A band-filling lower bound for the attractive Hubbard model on the hyperkagome lattice at n = 1

Spin-½ electrons move on an infinite three-dimensional lattice with sites A, B, C, D, E and F in each cell. Each cell's bonds, with the far end's cell offset in brackets, are A–B, A–C, A–D, B–C, B–E, C–F, D–B(1,0,0), D–E(1,0,0), E–C(0,1,0), E–F(0,1,0), F–A(0,0,1), F–D(0,0,1). Each site has four bonds.

  H = −Σ_bonds t T_ij + Σ_sites U d_i,

with T_ij = Σ_σ (c†_iσ c_jσ + h.c.), n_i = n_i↑ + n_i↓ and d_i = n_i↑ n_i↓. Here t = 1 and U = −3. There is n = 1 electron per site, and e is the ground-state energy per site. How well does Pauli's principle for the Hubbard operators bound e?

Bounds are rounded outwards (lower ones down, upper ones up). Gaps and percentages come from the printed numbers.

All sites are equivalent, so a ground state averaged over lattice symmetries and spin rotations has ⟨n_iσ⟩ = 1/2. Split c_σ into ξ_σ = c_σ(1 − n_−σ) and η_σ = c_σ n_−σ. Their mean anticommutators are 1/2 and 1/2, with no cross term. On a site Σ_σ η†η = 2d and ξ†η = 0, so for any μ and λ, H − μN is a quadratic form in (ξ, η). Each level ε of the hopping matrix gives it the block [[ε − μ, ε − λ], [ε − λ, ε − μ − 1.5]]. Since 0 ≤ A†A ≤ {A, A†} for any sum A of these operators, the matching block of occupations lies between 0 and diag(1/2, 1/2). Its least energy f is the sum of the negative eigenvalues of that diagonal matrix times the form's block. They solve E² − τE + D = 0, with τ the product's trace and D its determinant. With both spins,
  e ≥ μ + 2 avg f(ε),
where avg is the mean over the levels.

At wave vector k the levels solve ε⁶ − 12ε⁴ + (8 + 2 cos k₁ + 2 cos k₂ + 2 cos k₃ + 2 cos(k₁ + k₂ + k₃))ε³ + (30 − 6 cos k₁ − 6 cos k₂ − 6 cos k₃ − 2 cos(k₁ + k₂) − 2 cos(k₁ + k₃) − 2 cos(k₂ + k₃) − 6 cos(k₁ + k₂ + k₃))ε² − (24 − 8 cos(k₁ + k₂) − 8 cos(k₁ + k₃) − 8 cos(k₂ + k₃))ε − 8 + 8 cos k₁ + 8 cos k₂ + 8 cos k₃ − 8 cos(k₁ + k₂) − 8 cos(k₁ + k₃) − 8 cos(k₂ + k₃) + 8 cos(k₁ + k₂ + k₃) = 0. Let w sum the products of t over the walks of j steps from A to each site. By j:
    1: 1 on F(0,0,−1), B, C, D. Σw² = 4.
    2: 4 on A; 1 on D(−1,0,0), E(0,−1,−1), E(0,−1,0), C(0,0,−1), F(0,0,−1), B, C, D, E, F, B(1,0,0), E(1,0,0). Σw² = 28.
    3: 7 on 4 sites; 4 on A; 2 on 8 sites; 1 on 16 sites. Σw² = 260.
    4: 28 on A; 15 on 4 sites; 11 on 8 sites; 3 on 16 sites; 1 on 32 sites. Σw² = 2828.
    5: 65 on 4 sites; 60 on A; 32 on 8 sites; 16 on 16 sites; 4 on 32 sites; 2 on 10 sites; 1 on 44 sites. Σw² = 33384.
    6: 260 on A; 189 on 4 sites; 129 on 8 sites; 56 on 16 sites; 24 on 4 sites; 23 on 12 sites; 22 on 16 sites; 11 on 8 sites; 10 on A(−1,0,−1), A(1,0,1); 6 on 24 sites; 5 on 20 sites; 2 on 6 sites; 1 on 64 sites. Σw² = 412804.
The moment M_j = avg ε^j is (−1)^j w at the start, and M_2j = Σw². These and longer walks give M_1 = 0, M_2 = 4, M_3 = −4, M_4 = 28, M_5 = −60, M_6 = 260, M_7 = −756 and M_8 = 2828.

A site's |t| add up to 4, so x = ε/4 lies in [−1, 1], and any polynomial p(x) ≤ f there gives a bound. It suffices that p ≤ 0, p ≤ τ and p² − τp + D ≥ 0, which exact root isolation confirms. The mean of x^j is M_j/4^j, shown rounded where it is long.
  μ = −0.7, λ = 0: τ = ε − 0.05, D = −0.025ε − 0.14, p = −1.873x² + 2x − 0.625, and −0.7 + 2(−0.625 − 1.873 × 0.25) gives e ≥ −2.8865.
  μ = −0.1, λ = 0.8: τ = ε − 0.65, D = 0.075ε − 0.195, p = −0.603x⁴ − 1.706x³ − 1.772x² + 3.154x − 0.932, and −0.1 + 2(−0.932 − 1.772 × 0.25 − 1.706 × (−0.0625) − 0.603 × 0.10938) gives e ≥ −2.7687.
  μ = −0.3, λ = 0.5: τ = ε − 0.45, D = 0.025ε − 0.1525, p = −0.759x⁶ + 0.897x⁵ + 1.947x⁴ − 1.369x³ − 2.776x² + 2.77x − 0.726, and −0.3 + 2(−0.726 − 2.776 × 0.25 − 1.369 × (−0.0625) + 1.947 × 0.10938 + 0.897 × (−15/256) − 0.759 × 65/1024) gives e ≥ −2.7445.
For the last, with each entry rounded from its exact value:
ε | τ | D | roots | f | p
−4 | −4.450 | −0.253 | −4.506, 0.056 | −4.506 | −4.612
−3 | −3.450 | −0.228 | −3.515, 0.065 | −3.515 | −3.519
−2 | −2.450 | −0.203 | −2.530, 0.080 | −2.530 | −2.552
−1 | −1.450 | −0.178 | −1.564, 0.114 | −1.564 | −1.564
0 | −0.450 | −0.153 | −0.676, 0.226 | −0.676 | −0.726
1 | 0.550 | −0.128 | −0.176, 0.726 | −0.176 | −0.220
2 | 1.550 | −0.103 | −0.064, 1.614 | −0.064 | −0.068
3 | 2.550 | −0.078 | −0.030, 2.580 | −0.030 | −0.094
4 | 3.550 | −0.053 | −0.015, 3.565 | −0.015 | −0.016

Upper bounds come from trial states. Uncorrelated sites, filled at random so as to minimize just the on-site terms, have energy −1.5. A BCS state (on-site pair amplitudes up to 0.22) gives e ≤ −2.5223. Separate rods holding 19/24 of the bonds, in matrix-product states of bond dimension 50, give e ≤ −2.4443. A gap is the distance from a lower bound to −2.5223, relative to the energy −1.5 + 2.5223 = 1.0223 gained over the uncorrelated sites.

Higher degrees use longer walks:
highest degree allowed | μ | λ | lower bound | gap | seconds
2 | −0.7 | 0 | −2.8865 | 36% | 0.3
4 | −0.1 | 0.8 | −2.7687 | 24% | 0.2
6 | −0.3 | 0.5 | −2.7445 | 22% | 0.2
8 | −0.35 | 0.44 | −2.7152 | 19% | 0.2
12 | −0.31 | 0.44 | −2.7123 | 19% | 0.5
16 | −0.33 | 0.44 | −2.7112 | 18% | 0.5
24 | −0.3 | 0.44 | −2.7110 | 18% | 1

Bounding the two parts of H separately gives −1.7575 for the free band (at degree 24) and −1.5 for the on-site term, or −3.2575 together, a gap of 72%. The table's last row closes 74% of that. With λ = μ, so that no multiple of ξ†η = 0 is added to H − μ Σ c†c, degree 24 gives −2.9739 in place of −2.7110.

Anderson's bound instead spreads one cell of H − μN over equivalent terms of an operator h on the sites A000 D000 B100 E100 C110 F110, numbered from 1, and takes its lowest level over all particle numbers. Sites are named by position, so B100 is site B of cell (1,0,0). The best weights, at μ = −0.93, round to
  h = −0.4 T_12 − 1.4 T_23 − 3.11 T_24 − 2.9 T_34 − 3.97(T_45 + T_46)/2 − 0.22 T_56 + 0.12 d_1 − 3.43 d_2 − 2.14 d_3 − 12.14 d_4 − 0.41(d_5 + d_6)/2 + 0.05 n_1 + 0.72 n_2 + 0.23 n_3 + 4.76 n_4 − 0.18(n_5 + n_6)/2.
With 0, 1, 2, … electrons the lowest levels are about 0.00, −3.81, −9.99, −10.70, −11.664, −11.665, −11.659, −11.658, −11.644, −11.31, −11.04, −7.99, −6.84. The proved minimum gives e ≥ [−11.6650 − 0.93 × 6]/6 ≥ −2.8742. A separate certificate, not shown, has less rounded coefficients, and its own minimum over all particle numbers gives −2.8731.
Below, n varies, and new upper bounds are from mean-field states.
n | separate parts | degree 24 | cluster | upper bound
1/4 | −1.2252 | −0.9706 | −1.0840 | −0.9023
1/2 | −2.1921 | −1.7581 | −1.9294 | −1.6375
3/4 | −2.8796 | −2.3390 | −2.4783 | −2.1820
1 | −3.2575 | −2.7110 | −2.8731 | −2.5223
The cluster never beats the degree-24 bound here.

Result: −2.7110 ≤ e ≤ −2.5223, a gap of 18%. The lower bound comes from band filling at degree 24, by a separate certificate that is not shown.